6 to 29 fermions held together by springs and Coulomb repulsion in two dimensions

N identical fermions move in the two-dimensional continuum at zero total momentum, with H = Σpᵢ²/2m + Σv(rᵢⱼ) over all pairs and v(r) = r² + 3/r. Units are ħ = m = 1. They have two spin states. Bound the bottom E of the spectrum when these hold 3 + 3, 4 + 4, 10 + 9 or 15 + 14 particles.

Bounds are rounded outwards (lower ones down, upper ones up). Gaps come from the printed numbers.

Pairs. At zero total momentum H is the sum over pairs of ap² + v with a = 2/N (Hall–Post), so an even pair is above that operator's lowest even level, and an odd pair above its lowest odd one. Even pairs outnumber odd ones by at most Σ(column − row) over the Young diagram whose columns are the spin populations.
Stars. H is also half the sum, over each choice of a central particle, of the others moving independently around it in ap² + v with a = 1/(N − 1) (Lévy-Leblond). They must fill its levels by Pauli's rule. Let Fₙ be the sum of the lowest n states; labels such as 1p count the levels within a partial wave. A spin state with n particles then contributes [(N − n)Fₙ + nFₙ₋₁]/2.
Upper bounds come from determinants of oscillator orbitals, the lowest being exp(−r²/2s), filled in the order x, y, xx, xy, …. With Q quanta, their internal kinetic energy is (Q + (N − 1))/2s, and their potential energy is a sum of Talmi integrals Iₖ, the means of v in the densities r²ᵏ exp(−r²/2s). As v is convex in r², any tangent α + λr² lies below it, and that solvable problem bounds E from the same side (envelope theory).

N = 3 + 3. At a = 1/3 the even and odd levels are at least 4.913 and 5.189. The diagram gives −3, so at least 9 of the 15 pairs are odd, and E ≥ 6 × 4.913 + 9 × 5.189 ≥ 76.17. At a = 1/5 the lowest states are at or above 4.695 (1s) and 4.859 (1p ×2), so E ≥ 3 F₃ + 3 F₂ = 3 × 14.413 + 3 × 9.554 ≥ 71.90. The determinant has Q = 4 and ⟨H⟩ = 4.5/s + 5I₀ + 8I₁ + 2I₂. At s = 0.586, I₀, I₁, … ≈ 6.08371, 4.79985, 5.35789, so ⟨H⟩ ≈ 7.679 + 79.533 and E ≤ 87.22. The tangent at r = 1.32 has α ≈ 3.409 and λ ≈ 0.3478, so E ≥ 15α + 9√(12λ) ≥ 69.52.

N = 4 + 4. At a = 1/4 the even and odd levels are at least 4.784 and 4.990. The diagram gives −8, so at least 18 of the 28 pairs are odd, and E ≥ 10 × 4.784 + 18 × 4.990 ≥ 137.6. At a = 1/7 the lowest states are at or above 4.578 (1s), 4.695 (1p ×2) and 5.005 (1d ×2), so E ≥ 4 F₄ + 4 F₃ = 4 × 18.973 + 4 × 13.968 ≥ 131.7. The determinant has Q = 8 and ⟨H⟩ = 7.5/s + (489/64)I₀ + (255/16)I₁ − (37/32)I₂ + (63/16)I₃ + (105/64)I₄. At s = 0.499, I₀, I₁, … ≈ 6.321, 4.657, 4.990, 5.655, 6.445, so ⟨H⟩ ≈ 15.03 + 149.59 and E ≤ 164.7. The tangent at r = 1.33 has α ≈ 3.383 and λ ≈ 0.3624, so E ≥ 28α + 15√(16λ) ≥ 130.8.

N = 10 + 9. At a = 2/19 the even and odd levels are at least 4.488 and 4.573. The diagram gives −72, so on average at least 121.5 of the 171 pairs are odd, and E ≥ 49.5 × 4.488 + 121.5 × 4.573 ≥ 777.7. At a = 1/18 the lowest states are at or above 4.336 (1s), 4.381 (1p ×2), 4.508 (1d ×2), 4.703 (1f ×2), 4.952 (1g ×2) and 5.165 (2s), so E ≥ 4.5 F₁₀ + 10 F₉ + 4.5 F₈ = 4.5 × 46.589 + 10 × 41.424 + 4.5 × 36.472 ≥ 788.0. The determinant has Q = 37 and ⟨H⟩ = 27.5/s + ⟨V⟩. At s = 0.34, ⟨H⟩ ≈ 80.88 + 905.53 and E ≤ 986.5. The tangent at r = 1.31 has α ≈ 3.435 and λ ≈ 0.3328, so E ≥ 171α + 55√(38λ) ≥ 782.9.

N = 15 + 14. At a = 2/29 the even and odd levels are at least 4.382 and 4.438. The diagram gives −182, so at least 294 of the 406 pairs are odd, and E ≥ 112 × 4.382 + 294 × 4.438 ≥ 1795. At a = 1/28 the lowest states are at or above 4.256 (1s), 4.285 (1p ×2), 4.367 (1d ×2), 4.497 (1f ×2), 4.667 (1g ×2), 4.869 (1h ×2), 4.919 (2s), 4.950 (2p ×2) and 5.038 (2d ×2), so E ≥ 7 F₁₅ + 15 F₁₄ + 7 F₁₃ = 7 × 69.483 + 15 × 64.445 + 7 × 59.495 ≥ 1869. The determinant has Q = 76 and ⟨H⟩ = 52/s + ⟨V⟩. At s = 0.28, ⟨H⟩ ≈ 186 + 2161 and E ≤ 2347. The tangent at r = 1.31 has α ≈ 3.435 and λ ≈ 0.3328, so E ≥ 406α + 104√(58λ) ≥ 1851.

Summary. The first bound puts every pair in the even level. The gap is between the best lower bound and the upper one, relative to the trial state's kinetic energy.
N | no Pauli rule | parity | stars | envelope | upper bound | gap
3 + 3 | 73.69 | 76.17 | 71.90 | 69.52 | 87.22 | 144% (parity)
4 + 4 | 133.9 | 137.6 | 131.7 | 130.8 | 164.7 | 180% (parity)
10 + 9 | 767.4 | 777.7 | 788.0 | 782.9 | 986.5 | 245% (stars)
15 + 14 | 1779 | 1795 | 1869 | 1851 | 2347 | 257% (stars)